A waveguide of width 4 with one bulge

x | 0 | 1 | 2 | 4 | 8 | 11 | 17
ceiling | 4 | 3 | 3 | 2 | 5 | 9 | 3
floor | 0 | −1 | 0 | −1 | 0 | 1 | −1

Two hard walls run straight between these heights, and level beyond them. Bound the eigenvalues λₙ of −∇² below the continuum.

Bounds are rounded outwards (lower ones down, upper ones up), and all levels with the potential V are rounded down. Gaps and percentages come from the printed numbers.

The continuum's edge is π²/16 = 0.6168503. A cross-section of width w costs at least V = π²/w², so the lowest level of −f″ + Vf is a lower bound. Trial states f(x) times the local transverse ground state instead see W = V + (π²(a² + ab + b²)/3 + (a − b)²/4)/w², where a and b are the floor's and ceiling's slopes. So every level of −f″ + Wf is an upper bound (Born–Huang).

x | w | a, b | Ww²
0 to 1 | 4 | −1, −1 | 2π² = 19.74
1 to 2 | 4 to 3 | 1, 0 | 4π²/3 + 1/4 = 13.41
2 to 4 | 3 | −1/2, −1/2 | 5π²/4 = 12.34
4 to 8 | 3 to 5 | 1/4, 3/4 | 61π²/48 + 1/16 = 12.61
8 to 11 | 5 to 8 | 1/3, 4/3 | 16π²/9 + 1/4 = 17.80
11 to 17 | 8 to 4 | −1/3, −1 | 40π²/27 + 1/9 = 14.73

At the energy edge − κ², the solution that decays on the left starts with f′/f = κ. By Sturm, a level lies lower exactly if f has a node or ends with f′/f < −κ. In unit steps, integrate with each step's least V at κ = 0.59, and with its largest W at κ = 0.37. The integration carries unrounded values.

to x | w there | least V | f′/f | largest W | f′/f
1 | 4 | 0.617 | 0.590 | 1.234 | 0.753
2 | 3 | 0.617 | 0.590 | 1.490 | 0.967
3 | 3 | 1.097 | 0.849 | 1.371 | 0.947
4 | 3 | 1.097 | 0.900 | 1.371 | 0.944
5 | 7/2 | 0.806 | 0.768 | 1.401 | 0.957
6 | 4 | 0.617 | 0.640 | 1.029 | 0.785
7 | 9/2 | 0.487 | 0.528 | 0.788 | 0.621
8 | 5 | 0.395 | 0.431 | 0.622 | 0.475
9 | 6 | 0.274 | 0.305 | 0.712 | 0.479
10 | 7 | 0.201 | 0.180 | 0.494 | 0.334
11 | 8 | 0.154 | 0.051 | 0.363 | 0.158
12 | 22/3 | 0.154 | −0.064 | 0.274 | −0.054
13 | 20/3 | 0.184 | −0.163 | 0.331 | −0.224
14 | 6 | 0.222 | −0.252 | 0.409 | −0.384
15 | 16/3 | 0.274 | −0.330 | 0.518 | −0.558
16 | 14/3 | 0.347 | −0.373 | 0.677 | −0.783
17 | 4 | 0.453 | −0.308 | 0.921 | −1.263

The first ends above −0.59 with no node, so no level is below 0.2687. The second ends below −0.37, so λ₁ ≤ 0.4800. These and finer steps give these levels, where with V only the first is a bound:

step | levels with V | with W
1 | 0.2714, 0.4938 | 0.4773
1/4 | 0.2894, 0.5225 | 0.4392
1/32 | 0.2953, 0.5316 | 0.4295

Cutting off a lead 1.5 widths down with a Robin wall of coefficient κ leaves a tail that costs at least its threshold minus κ². So λₙ is at least the smaller of that and the cut region's n-th level, which finite elements bound by Lehmann–Goerisch. The same functions, with tails that decay at the rate κ, give upper bounds. Binding is the edge minus the upper bound.

n | κ | lower | upper | binding/edge | gap/binding
1 | 0.4923 | 0.374431 | 0.374433 | 39.3% | 0.00083%

Neumann cuts at x = −2 and 19 leave level 2 at or above 0.6176, so exactly one level lies below the edge. Of the binding energy of λ₁, in steps of 1/32, V gives 133%, and W gives 77%. The stepped V also has one spurious level.